Free energy of a spin-1/2 Heisenberg cluster of seven sites

Quantum spins a, b, c, d, e, f, g of size 1/2 have H = ΣJ S·S′ = 3 (a·b + a·d + b·d + b·f) + a·c + b·c + c·d + c·e + c·f + c·g. With ħ and Boltzmann's constant 1, bound F = −T ln Z at T = 2.

Bounds are rounded outwards (lower ones down, upper ones up), and the gaps between them come from the printed numbers.

There are 2⁷ = 128 states. With X = S(S + 1) = 3/4, the means mₙ of Hⁿ over them are m₁ = 0, m₂ = ΣJ²XX′/3 = (4×9×(3/4)² + 6×(3/4)²)/3 = 63/8 and, with five triangles, abc, abd, acd, bcd and bcf, m₃ = (2/3)ΣΠ(JX) − ΣJ³XX′/6 = (2/3)(4×81/64 + 729/64) − (513/8)/6 = 9/32. Exact integer traces give the next ones as 1863/16, −1125/64, 542691/256, −623511/512.

Adding angular momenta, 3 (a·b + a·d + b·d) ≥ −9/4, c·(a + b + d + e + f + g) ≥ −2 and 3 b·f ≥ −9/4, so H ≥ −13/2. Parallel spins give the ceiling 9/2.

Z/128 is the mean over the spectrum of φ(x) = exp(−(1/2)x), whose derivatives alternate in sign. A Gauss, Radau or Lobatto rule replaces the spectrum by a few weighted nodes with the same first K moments. It fixes none, one or both of those two ends as nodes, and the others are the roots of an orthogonal polynomial. By Hermite's remainder it overestimates Z if it has a node at −13/2, and otherwise underestimates it.
K = 2: Radau gives (63/401) φ(−13/2) + (338/401) φ(63/52) ≈ 4.052 + 0.460, so F ≥ −12.718.
   Radau gives (18/25) φ(−7/4) + (7/25) φ(9/2) ≈ 1.7272 + 0.0295, so F ≤ −10.830.
K = 3: Lobatto gives (18/253) φ(−13/2) + (114/161) φ(−3/4) + (17/77) φ(9/2) ≈ 1.835 + 1.030 + 0.023, so F ≥ −11.826.
   Gauss, from the roots of 56x² − 2x − 441, gives 0.5032 φ((1 − √24697)/56) + 0.4968 φ((1 + √24697)/56) ≈ 2.029 + 0.121, so F ≤ −11.234.
K = 4: Radau, from the roots of 31008x² − 41348x − 195435, gives 0.03524 φ(−13/2) + 0.5621 φ(−1.931) + 0.4027 φ(3.264) ≈ 0.909 + 1.476 + 0.079, so F ≥ −11.508.
   Radau, from the roots of 1216x² + 3052x − 4159, gives 0.3440 φ(−3.490) + 0.4976 φ(0.9800) + 0.1584 φ(9/2) ≈ 1.970 + 0.305 + 0.017, so F ≤ −11.362.
K = 5: Lobatto, from the roots of 109516x² + 131936x − 481771, gives 0.017785 φ(−13/2) + 0.421593 φ(−2.78454) + 0.4223 φ(1.580) + 0.1383 φ(9/2) ≈ 0.4587 + 1.6965 + 0.1917 + 0.0146, so F ≥ −11.423.
   Gauss, from the roots of x³ + 0.44019x² − 14.801x − 3.7477, gives 0.24307 φ(−3.948) + 0.47017 φ(−0.2524) + 0.28676 φ(3.761) ≈ 1.750 + 0.533 + 0.044, so F ≤ −11.393.
K = 6: Radau, from the roots of x³ − 1.06720x² − 12.7914x + 5.75290, gives 0.01027 φ(−13/2) + 0.3254 φ(−3.315) + 0.4208 φ(0.4402) + 0.2435 φ(3.942) ≈ 0.265 + 1.707 + 0.338 + 0.034, so F ≥ −11.408.
   Radau, from the roots of x³ + 3.3717x² − 7.4438x − 13.774, gives 0.16120 φ(−4.3547) + 0.40916 φ(−1.3536) + 0.3132 φ(2.337) + 0.11646 φ(9/2) ≈ 1.4223 + 0.8051 + 0.0974 + 0.0123, so F ≤ −11.401.

Twenty traces took <0.01 s. Gaps are relative to −T ln 128 − F, which is 1.70 at the last row's midpoint.
K | F ≥ | F ≤ | gap
6 | −11.4072 | −11.4017 | 0.32%
7 | −11.40403 | −11.40318 | 0.050%
8 | −11.40353 | −11.40340 | 0.0076%
9 | −11.403462 | −11.403446 | 0.00094%
10 | −11.4034537 | −11.4034518 | 0.00011%
11 | −11.40345251 | −11.40345231 | 1.2×10⁻⁵%
For the lower bound at K = 6, the bond-by-bond floor −27/2 gives −11.4282, and the floor −5.51 from a certified diagonalization gives −11.4054.

The susceptibility has χT = tr M²e^(−H/T)/Z, with M = ΣSᶻ. The same rules bound that trace, on the spectrum weighted by M², and it is divided by the opposite bound on Z. The mean of M² over all states is ΣX/3 = 7/4, that of M²H is (2/9)ΣJXX′ = 9/4, and higher powers of H give 525/32, 5235/128, 8325/32, 48129/64. With K = 12:
T | F ≥ | F ≤ | χT ≥ | χT ≤
8 | −39.303 | −39.302 | 1.492 | 1.493
4 | −20.350 | −20.349 | 1.289 | 1.290
2 | −11.404 | −11.403 | 1.023 | 1.024
1 | −7.537 | −7.536 | 0.755 | 0.756
1/2 | −6.102 | −6.095 | 0.48 | 0.51